A static Holstein distortion of the Hubbard model on a two-dimensional net with four-rings, 8-rings and four sites per cell at n = 3/4

Spin-½ electrons move on an infinite two-dimensional lattice with sites A, B, C and D in each cell. Each cell's bonds, with the far end's cell offset in brackets, are of two types:
  α: A–B, A–B(1,0)
  β: A–C, A–D, A–C(1,1), D–A(1,1)
Coordination numbers are 6 for A, and 2 for B, C and D.

  H = −Σ_bonds t T_ij + Σ_sites U d_i,

with T_ij = Σ_σ (c†_iσ c_jσ + h.c.), n_i = n_i↑ + n_i↓ and d_i = n_i↑ n_i↓. Here t = 1 and U = 4. There are n = 3/4 electrons per site, or 3 per cell, and e is the ground-state energy per site. A static distortion adds u n_i to H on C, and subtracts it on D, at an elastic cost Ku² per site, with |u| ≤ 4. For which K does the minimum of Φ = e(u) + Ku² provably lie at u ≠ 0, and where?

Bounds on e, Φ and |u| are rounded outwards (lower ones down, upper ones up), and the limits on K down. Gaps come from the printed numbers.

Lower bounds come from Anderson's argument. In a symmetry-averaged state equivalent terms have equal means, so one cell of H − μ Σ n_i has the same mean as any cluster operator h with the same total coefficient for each type of term. That mean is at least the lowest level of h over all particle numbers. The equivalent sites are C ~ D. At u ≠ 0 only the symmetries that keep the distortion count, so some types split. The coefficients are optimized on the sites A00 B00 D00 C11, and then on A00 D00 A11 B11 C11 D11 B21 C22, there with T_ij and S_i·S_j allowed on further pairs (S_i the spin at i), in 11 s a point. Sites are named by position, so B10 is site B of cell (1,0). Upper bounds are from mean-field states or strips in matrix-product states of bond dimension up to 64. The gap between the two is given relative to the energy 0.802 that the undistorted trial state gains over uncorrelated sites, filled at random so as to minimize just the on-site terms. At u = 0 these have energy 0.

At u = 0, with sites numbered from 1 as listed, the coefficients on four sites, at μ = 0.46, round to
  h = −2 T_12 − 4(T_13 + T_14)/2 + 4 d_1 + 4 d_2 + 8(d_3 + d_4)/2 − 0.46 n_1 − 0.46 n_2 − 0.92(n_3 + n_4)/2.
With 0, 1, 2, … electrons the lowest levels are about 0.00, −3.92, −6.845, −6.844, −6.52, −3.76, −0.68, 5.32, 12.32. The proved minimum gives e ≥ [−6.8448 + 0.46 × 3]/4 ≥ −1.367.

At u = 2, the coefficients on four sites, at μ = 0, round to
  h = −2 T_12 − 2 T_14 − 2 T_13 + 4 d_1 + 4 d_2 + 4 d_4 + 4 d_3 + 2 n_4 − 2 n_3.
The levels are about 0.00, −3.86, −6.66, −6.735, −5.18, −2.74, 1.34, 8.14, 16.00. The proved minimum gives e ≥ −6.7352/4 ≥ −1.684.

The table's other lower bounds, including all those on 8 sites, come from separate certificates that are not shown. Unless stated otherwise, what follows uses the better lower bound in each row.
u | lower bound, 4 sites | lower bound, 8 sites | upper bound | gap
0 | −1.367 | −0.953 | −0.802 | 19%
0.25 | −1.392 | −0.964 | – | –
0.5 | −1.422 | −0.987 | −0.833 | 19%
1 | −1.494 | −1.055 | −0.904 | 19%
1.5 | −1.582 | −1.145 | −0.999 | 18%
2 | −1.684 | −1.251 | −1.108 | 18%
2.5 | −1.799 | −1.374 | −1.231 | 18%
3 | −1.927 | −1.511 | −1.373 | 17%
4 | −2.220 | −1.859 | – | –

The lattice distorts if some trial state has Φ below the lower bound at u = 0:
  u = 0.5: −0.833 is too high
  u = 1: −0.904 is too high
  u = 1.5: (−0.953 + 0.999)/1.5² proves it for K < 0.020
  u = 2: (−0.953 + 1.108)/2² proves it for K < 0.038
  u = 2.5: (−0.953 + 1.231)/2.5² proves it for K < 0.044
  u = 3: (−0.953 + 1.373)/3² proves it for K < 0.046
So u ≠ 0 for every K < 0.046. The bound from four sites would prove next to nothing. If the trial energy at u = 0 were exact, the limit would be 0.124.

A symmetry reverses u, and e is concave in u since H is linear in it. So between grid points e lies above the chords of the lower bounds. At K = 0.037 the best trial state has Φ ≤ −1.373 + 0.037 × 3² ≤ −1.040.
range of u | slope of the chord | Φ is at least | verdict
0 to 0.25 | −0.044 | −0.962 | excluded
0.25 to 0.5 | −0.092 | −0.978 | excluded
0.5 to 1 | −0.136 | −1.018 | excluded
1 to 1.5 | −0.18 | −1.062 | possible
1.5 to 2 | −0.212 | −1.103 | possible
2 to 2.5 | −0.246 | −1.143 | possible
2.5 to 3 | −0.274 | −1.178 | possible
3 to 4 | −0.348 | −1.267 | possible
Solving for the crossings, and rounding outwards, leaves 1.22 ≤ |u| ≤ 4.

At K = 0.026, u = 3 gives Φ ≤ −1.139, which leaves 1.92 ≤ |u| ≤ 4. At K = 0.07, u = 1.5 gives Φ ≤ −0.841, which leaves |u| ≤ 3.4. At K = 0.2, u = 0 gives Φ ≤ −0.802, which leaves |u| ≤ 1.21.